Random springs in a harmonic edge-centred diamond lattice: the zero-point energy

Atoms of mass 1 (A) and 2 (B) on the infinite edge-centred diamond lattice (a B site divides each bond of a diamond lattice of A sites) have one displacement x each. An A site (1/3 of all) has 4 neighbours, and a B site has 2 neighbours. A bond costs ½K(x_i − x_j)², with K = 1, and each site has a tether ½x². Independently, with probability 3/4, each bond has its stiffness multiplied by 1/9.
Bound the quantum ground-state energy per atom, e, with ħ = 1.

Bounds and ranges, including those in percent, are rounded outwards (lower ends down, upper ends up). Gaps and other percentages come from the printed bounds.

Let ξ = 1 or 1/9 be the factor on a bond's stiffness, so that ξ_k = ⟨ξᵏ⟩ = 1/3, 7/27, 61/243, 547/2187. With D the force-constant matrix in mass-weighted coordinates, e = ½ tr √D per atom. This is 0.761063 to 0.761064 if every ξ = 1, and 0.459770 to 0.459771 if every ξ = 1/9. It is jointly concave in the ξ's and, as a trace norm, jointly convex in their square roots. By Jensen's inequality, the uniform crystal with ξ = 1/3 gives e ≤ 0.5532, and that with ξ = 1/4 = ⟨√ξ⟩² gives e ≥ 0.5205. Raising one ξ lowers D^(−1/2), and with it the slope of e in any other, so e is also concave in the probability. Two pure domains thus give e ≥ 1/4 × 0.761063 + 3/4 × 0.459770 ≥ 0.5350.

At most μ₀ = 1 mode per atom can have ω > 0. The moments μ_k = tr Dᵏ per atom are sums over closed walks on the springs. Staying on one has the weight K(1/m_i + 1/m_j), and stepping to another at the same atom ±K/m (a tether is a spring with one end fixed). Using one bond j times brings a factor ξ_j:
μ₁ = 2/3 + 2ξ₁ = 4/3
μ₂ = 1/2 + (10/3)ξ₁ + 3ξ₂ + (13/3)ξ₁² = 155/54
μ₃ = 5/12 + (9/2)ξ₁ + (15/2)ξ₂ + (25/2)ξ₁² + (9/2)ξ₃ + (39/2)ξ₁ξ₂ + 8ξ₁³ = 301/36
μ₄ = 3/8 + (17/3)ξ₁ + (79/6)ξ₂ + (49/2)ξ₁² + 15ξ₃ + (215/3)ξ₁ξ₂ + 32ξ₁³ + (27/4)ξ₄ + 39ξ₁ξ₃ + (283/12)ξ₂² + 68ξ₁²ξ₂ + 8ξ₁⁴ = 492305/17496

Now 2e sums ω over the modes, and μ_k sums ω²ᵏ. By Hölder's inequality, e ≤ ½√(μ₀μ₁) ≤ 0.5774 and e ≥ ½√(μ₁³/μ₂) ≥ 0.4543. Polynomials that are nonnegative for ω ≥ 0 and have no odd power beyond ω, summed over the modes, do better:
(ω − 1)²(ω − 2)²(ω² + 6ω + 11) = ω⁶ − 12ω⁴ + 75ω² − 108ω + 44 ≥ 0, so 216e ≤ 44μ₀ + 75μ₁ − 12μ₂ + μ₃, or e ≤ 0.5460.
ω(ω − 1)²(ω − 2)²(11ω³ + 66ω² + 139ω + 108) = 11ω⁸ − 114ω⁶ + 411ω⁴ − 740ω² + 432ω ≥ 0, so 864e ≥ 740μ₁ − 411μ₂ + 114μ₃ − 11μ₄, or e ≥ 0.5215.

Such polynomials with n double roots need the moments up to μ_2n, and the best roots are Gauss nodes. The moments are exact, from an expansion in the fluctuations of ξ with the listed number of terms.
n | μ_2n/μ_(2n−1) | terms | e ≥ | e ≤ | gap/upper bound | seconds from n − 1 to n
2 | 3.37 | 115 | 0.5235 | 0.5446 | 3.9% | 0.003
3 | 3.84 | 547 | 0.5380 | 0.5424 | 0.81% | 0.005
4 | 4.17 | 2516 | 0.54090 | 0.54203 | 0.21% | 0.009
5 | 4.43 | 11288 | 0.541753 | 0.541962 | 0.039% | 0.04
6 | 4.65 | 49982 | 0.541906 | 0.541953 | 0.0087% | 0.2
7 | 4.83 | 219894 | 0.541944 | 0.541950 | 0.0011% | 1
In all, 0.541944 ≤ e ≤ 0.541950.

The random mixture lies 1.280% to 1.282% above two pure domains. At other probabilities, with n = 7:
probability | μ₁ | μ₂ | e ≥ | e ≤ | excess over domains
0.1 | 112/45 | 9.8379 | 0.734073 | 0.734079 | 0.429% to 0.431%
0.25 | 20/9 | 3875/486 | 0.692348 | 0.692363 | 0.963% to 0.966%
0.5 | 16/9 | 2531/486 | 0.619387 | 0.619404 | 1.469% to 1.473%
0.9 | 16/15 | 251/150 | 0.493222 | 0.493225 | 0.678% to 0.679%